Classical spins with Dzyaloshinskii–Moriya, Kitaev and off-diagonal terms on the diamond lattice, with J₁, D₁, K₂ and Γ₂

The infinite diamond lattice has sites (0,0,0), (1,1,1), repeated with periods (2,2,0), (2,0,2) and (0,2,2), with metric R² = x² + y² + z². Each site has a classical unit vector S in three dimensions, and each pair of class 1 has the energy J₁ S·S′ + D₁ n·(S×S′) and each pair of class 2 has the energy K₂ S_γS′_γ − Γ₂ n_αn_β(S_αS′_β + S_βS′_α). For the separation (x, y, z) from S to S′, n is the shortest integer vector along it, γ is the axis on which n vanishes, and α, β are the axes on which n is not zero.

class | R² | example | pairs per site
1 | 3 | (0,0,0) to (1,1,1) | 2
2 | 8 | (0,0,0) to (2,2,0) | 6

Bound the ground-state energy per site, E₀, for (J₁, D₁, K₂, Γ₂) = (−5, −1, −3, −1), (−3, 1, −2, 2), (−3, 3, −2, 2) and (3, −1, 1, −1).

Decimal bounds are rounded outwards (lower ones down, upper ones up). Gaps come from the printed bounds.

The Luttinger–Tisza method relaxes |S| = 1 on every site to ⟨|S|²⟩ = 1 on average. The energy is then a quadratic form in Fourier modes, so E₀ ≥ min λ(k), where λ is the lowest eigenvalue of Λ = ½ Σ M e^(ik·r), summed over the separations r from one sublattice to another, with M the matrix of a bond S·MS′. Here k·r = ux + vy + wz, and the sublattices are those of (0,0,0) and (1,1,1). The nonzero upper entries are
Λ(1x,1x) = Λ(2x,2x) = 2K₂ cos 2v cos 2w
Λ(1x,1y) = Λ(2x,2y) = 2Γ₂ sin 2u sin 2v
Λ(1x,1z) = Λ(2x,2z) = 2Γ₂ sin 2u sin 2w
Λ(1x,2x) = Λ(1y,2y) = Λ(1z,2z) = 2J₁(cos u cos v cos w − i sin u sin v sin w)
Λ(1x,2y) = 2D₁(i cos u cos v sin w − sin u sin v cos w)
Λ(1x,2z) = −2D₁(i cos u sin v cos w − sin u cos v sin w)
Λ(1y,1y) = Λ(2y,2y) = 2K₂ cos 2u cos 2w
Λ(1y,1z) = Λ(2y,2z) = 2Γ₂ sin 2v sin 2w
Λ(1y,2x) = −2D₁(i cos u cos v sin w − sin u sin v cos w)
Λ(1y,2z) = −2D₁(cos u sin v sin w − i sin u cos v cos w)
Λ(1z,1z) = Λ(2z,2z) = 2K₂ cos 2u cos 2v
Λ(1z,2x) = 2D₁(i cos u sin v cos w − sin u cos v sin w)
Λ(1z,2y) = 2D₁(cos u sin v sin w − i sin u cos v cos w)

Symmetric points of the zone, with some exact eigenvalues, are:
k₁ = (0°, 0°, 0°): 2K₂ − 2J₁ (×3), 2J₁ + 2K₂ (×3)
k₂ = (90°, 0°, 0°): −2D₁ − 2K₂ (×2), 2D₁ − 2K₂ (×2), 2K₂ (×2)
k₃ = (90°, 45°, 0°): 0 (×2), and four more
k₄ = (45°, 45°, 45°): 4Γ₂ − J₁, J₁ + 4Γ₂, and four more

For (−5, −1, −3, −1), the largest singular value of M is √28 in class 1 and 3 in class 2, so term by term E₀ ≥ −2·√28 − 6·3 ≥ −28.59.
In floating point, λ = −16, −6, −0.6056, −9 at the symmetric points. The least found is −16.0637, at k = (2.1°, 2.1°, 2.1°). A grid of N steps along each reciprocal period misses at most B(2π/N)²/8, where B sums bounds on Λ's second derivatives in those phases. With B = 183/8, the grids N = 8, 64, 8192 (refined only where needed, in interval arithmetic) have the least λ = −16, −16.0617, −16.0637, and so prove E₀ ≥ −17.8, −16.090, −16.0638, in 3 s.
Parallel spins along (0,1,0) have energies per site, coupling by coupling, of (−10, 0, −6, 0) and E = −16. Coplanar spins at azimuth k·r + φ on the site at r (one φ for each sublattice), with k = (2.1°, 2.1°, 2.1°), φ = (0°, 0°), all at polar angle 90° (as whenever none is given), turning right-handedly about (1,1,1) and averaged over a common phase, have energies (−9.97987, −0.12677, −5.96782, 0.01073) and E ≤ −16.0637. So −16.0638 ≤ E₀ ≤ −16.0637. Relative to the size of the upper bound, the gaps were 78% (terms) and 0.00062% (Luttinger–Tisza, all from the grid and rounding).

For (−3, 1, −2, 2), the largest singular value of M is √12 in class 1 and 2 in class 2, so term by term E₀ ≥ −2·√12 − 6·2 ≥ −18.93.
Here λ = −10, −4, −0.8284, −7.4641 at the symmetric points. The least found is −10.3524, at k = (16.4°, 16.4°, 0°). With B = 189/8, the grids N = 8, 64, 8192 have the least λ = −10.3114, −10.3520, −10.3524, and so prove E₀ ≥ −12.2, −10.381, −10.3525, in 5 s. The eigenvector there is elliptical, with axis ratio 0.38 on the first sublattice.
Parallel spins along (0,0,−1) have energies (−6, 0, −4, 0) and E = −10. Coplanar spins with k = (−10.2°, 10.2°, −10.2°), φ = (0°, −0.7°), turning right-handedly about (1,−1,1) and averaged over a common phase, have energies (−5.71916, −0.59546, −3.51399, −0.48601) and E ≤ −10.3146. So −10.3525 ≤ E₀ ≤ −10.3146. The gaps were 84% (terms) and 0.37% (Luttinger–Tisza).

For (−3, 3, −2, 2), the largest singular value of M is 6 in class 1 and 2 in class 2, so term by term E₀ ≥ −2·6 − 6·2 = −24.
Here λ = −10, −4, −4.3246, −10 at the symmetric points. The least found is −12.1962, at k = (22.5°, 22.5°, 22.5°). With B = 225/8, the grids N = 8, 64, 8192 each have the least λ = −12.19615, and so prove E₀ ≥ −14.4, −12.231, −12.1962, in 4 s.
Coplanar spins with k = (−22.5°, 22.5°, 22.5°), φ = (0°, 7.5°), turning right-handedly about (1,−1,−1) and averaged over a common phase, have energies (−4.6471, −3.5490, −2, −2) and E ≤ −12.1961. So −12.1962 ≤ E₀ ≤ −12.1961. The gaps were 97% (terms) and 0.00082% (Luttinger–Tisza, all from the grid and rounding).

For (3, −1, 1, −1), the largest singular value of M is √12 in class 1 and 1 in class 2, so term by term E₀ ≥ −2·√12 − 6·1 ≥ −12.93.
Here λ = −4, −4, −3.2361, −7 at the symmetric points. The least found is −7, at k₄. With B = 117/8, the grids N = 8, 64, 8192 each have the least λ = −7, and so prove E₀ ≥ −8.2, −7.018, −7.0001, in 2 s.
Collinear spins with periods (2,0,2), (0,2,2), (2,2,−4), pointing along [1,1,−1] at (0,0,0), (5,1,1); [−1,−1,1] at (1,1,1), (4,0,0), have energies (−3, 0, 0, −4) and E = −7. So −7.0001 ≤ E₀ ≤ −7. The gaps were 85% (terms) and 0.0014% (Luttinger–Tisza, all from the grid and rounding).